Cutting a C₂₂H₁₄ dianion with one pentagon, three hexagons and one heptagon into fragments: lower bounds in the Hubbard model

The neutral parent is C₂₂H₁₄, with the SMILES C1=CC2=C3C=CC=CC3=CC3=CC4=CC=CC=C4C=C3C2=C1. Its 22 carbons, numbered in that order, have one π orbital each, and the 26 bonds are 1–2–…–22, 1–22, 3–21, 4–9, 11–20 and 13–18. The Hamiltonian is H = −Σ tᵢⱼhᵢⱼ + U Σ nᵢ↑nᵢ↓, where hᵢⱼ = Σσ (c†ᵢσ cⱼσ + h.c.) hops along a bond. The hopping tᵢⱼ is 0.9 on 3–21, and 1 on the other bonds, with U = 6.

We bound E₀, the lowest energy of this finite lattice model with 24 π electrons, using interacting pieces of at most seven atoms.

Bounds are rounded outwards (lower ones down, upper ones up, after a tiny safety margin that can shift even round values). Gaps and percentages come from the printed numbers.

From above, the best determinant found, which breaks spin symmetry with |n↑ − n↓| up to 0.89, gives 1.833 and a matrix-product state of bond dimension 300 gives E₀ ≤ −1.756, with a hopping energy of −21.3. For a lower bound, put xᵢ = nᵢ − 1 and qᵢ = xᵢ²/2. Since Σxᵢ = 2, the on-site terms equal 6Σqᵢ + 6, and any multiple μ(Σxᵢ − 2) can be subtracted. If H is cut into pieces, E₀ is at least the sum of their lowest eigenvalues, each taken over all electron numbers N and spins S (Anderson's bound).

Start with the bonds. Each term is shared equally among those of the 26 pieces that contain it. Here μ = 3, which leaves a constant of 12. Like pieces share a row.

piece | how many | N, S | energy ≥
−h₁₂ + 3(q₁ + q₂) − (3/2)(x₁ + x₂) | 8 | 2, 0 or 3, 1/2 | −1.0001
−h₂₃ + 3q₂ + 2q₃ − (3/2)x₂ − x₃ | 12 | 2, 0 | −1.1249
−h₃₄ + 2(q₃ + q₄) − (x₃ + x₄) | 5 | 2, 0 | −1.2361
−0.9h₃,₂₁ + 2(q₃ + q₂₁) − (x₃ + x₂₁) | 1 | 2, 0 | −1.0592

So E₀ ≥ 12 − 8×1.0001 − 12×1.1249 − 5×1.2361 − 1.0592 = −16.7393. The pieces' ground states disagree: ⟨q₃⟩ is 0.122 in {2, 3} but 0.138 in {3, 4} (the trial state has 0.140). Moving a little of a term to the piece where it contributes the higher energy raises the sum.

The next table tunes the shares, then adds a free-electron piece that spans the whole graph (its minimum is −Σ|one-electron levels|), and then lets overlapping pieces trade terms Sᵢ·Sⱼ, xᵢxⱼ and longer hops that cancel in the sum. Each entry has its own tuned μ.

pieces | how many | atoms in each | equal | tuned | free piece | trades | gap/hopping energy | seconds
bonds | 26 | 2 | −16.74 | −16.55 | −12.23 | −12.23 | 49% | 6.9
stars (an atom and its neighbours) | 22 | 3–4 | −6.79 | −5.30 | −5.30 | −5.25 | 16% | 12
connected triples | 38 | 3 | −8.75 | −7.73 | −7.61 | −7.06 | 25% | 25
pentagons, hexagons and heptagons | 5 | 5–7 | −4.88 | −4.48 | −4.48 | −4.45 | 13% | 96
connected sets of four | 64 | 4 | −8.11 | −4.76 | −4.76 | −4.49 | 13% | 200
bonds with all their neighbours | 26 | 4–6 | −6.28 | −4.14 | −4.14 | −3.79 | 9.5% | 110

For the bonds with all their neighbours, the three steps remove 47%, 0% and 8% of the equal shares' gap. The bonds with all their neighbours end above the pentagons, hexagons and heptagons, although the latter have up to seven atoms.

Here is a whole certificate on the pentagons, hexagons and heptagons, with the shares from the column “tuned” rounded. Here μ = 1.7, which leaves a constant of 9.4. A piece's slack is its mean in the trial state less its bound.

piece | copies | N, S | energy ≥ | slack
−(h₁₂ + h₁,₂₂ + h₂₃ + h₂₁,₂₂) − 0.1h₃,₂₁ + 6(q₁ + q₂ + q₂₂) + 2.6q₃ + 2.4q₂₁ − 1.7(x₁ + x₂ + x₂₂) − 0.5(x₃ + x₂₁) | 1 | 5, 1/2 | −2.206 | 0.286
−(h₃₄ + h₉,₁₀ + h₁₀,₁₁ + h₂₀,₂₁) − 0.8h₃,₂₁ − 0.6(h₄₉ + h₁₁,₂₀) + 3.4q₃ + 3.5(q₄ + q₂₀) + 2.9q₉ + 6q₁₀ + 3q₁₁ + 3.6q₂₁ − 1.2(x₃ + x₂₁) − 0.8(x₄ + x₁₁) − 0.7x₉ − 1.7x₁₀ − x₂₀ | 1 | 8, 0 | −3.453 | 1.180
−(h₄₅ + h₅₆ + h₆₇ + h₇₈ + h₈₉) − 0.4h₄₉ + 2.5q₄ + 6(q₅ + q₆ + q₇ + q₈) + 3.1q₉ − 0.9x₄ − 1.7(x₅ + x₆ + x₇ + x₈) − x₉ | 1 | 6, 0 | −2.743 | 0.304
−(h₁₁,₁₂ + h₁₂,₁₃ + h₁₈,₁₉ + h₁₉,₂₀) − 0.4(h₁₁,₂₀ + h₁₃,₁₈) + 3(q₁₁ + q₁₃) + 6(q₁₂ + q₁₉) + 2.9q₁₈ + 2.5q₂₀ − 0.9x₁₁ − 1.7(x₁₂ + x₁₉) − 0.6(x₁₃ + x₁₈) − 0.7x₂₀ | 1 | 6, 0 | −2.714 | 0.669
−(h₁₃,₁₄ + h₁₄,₁₅ + h₁₅,₁₆ + h₁₆,₁₇ + h₁₇,₁₈) − 0.6h₁₃,₁₈ + 3q₁₃ + 6(q₁₄ + q₁₅ + q₁₆ + q₁₇) + 3.1q₁₈ − 1.1(x₁₃ + x₁₈) − 1.7(x₁₄ + x₁₅ + x₁₆ + x₁₇) | 1 | 6, 0 | −2.801 | 0.322

So E₀ ≥ 9.4 − 2.206 − 3.453 − 2.743 − 2.714 − 2.801 = −4.517. The slacks add up to 2.761, which is this certificate's gap, and 43% of that lies in the piece on {3, 4, 9, 10, 11, 20, 21}. The best entry in the table of all the cuts gives −3.79 ≤ E₀ ≤ −1.756.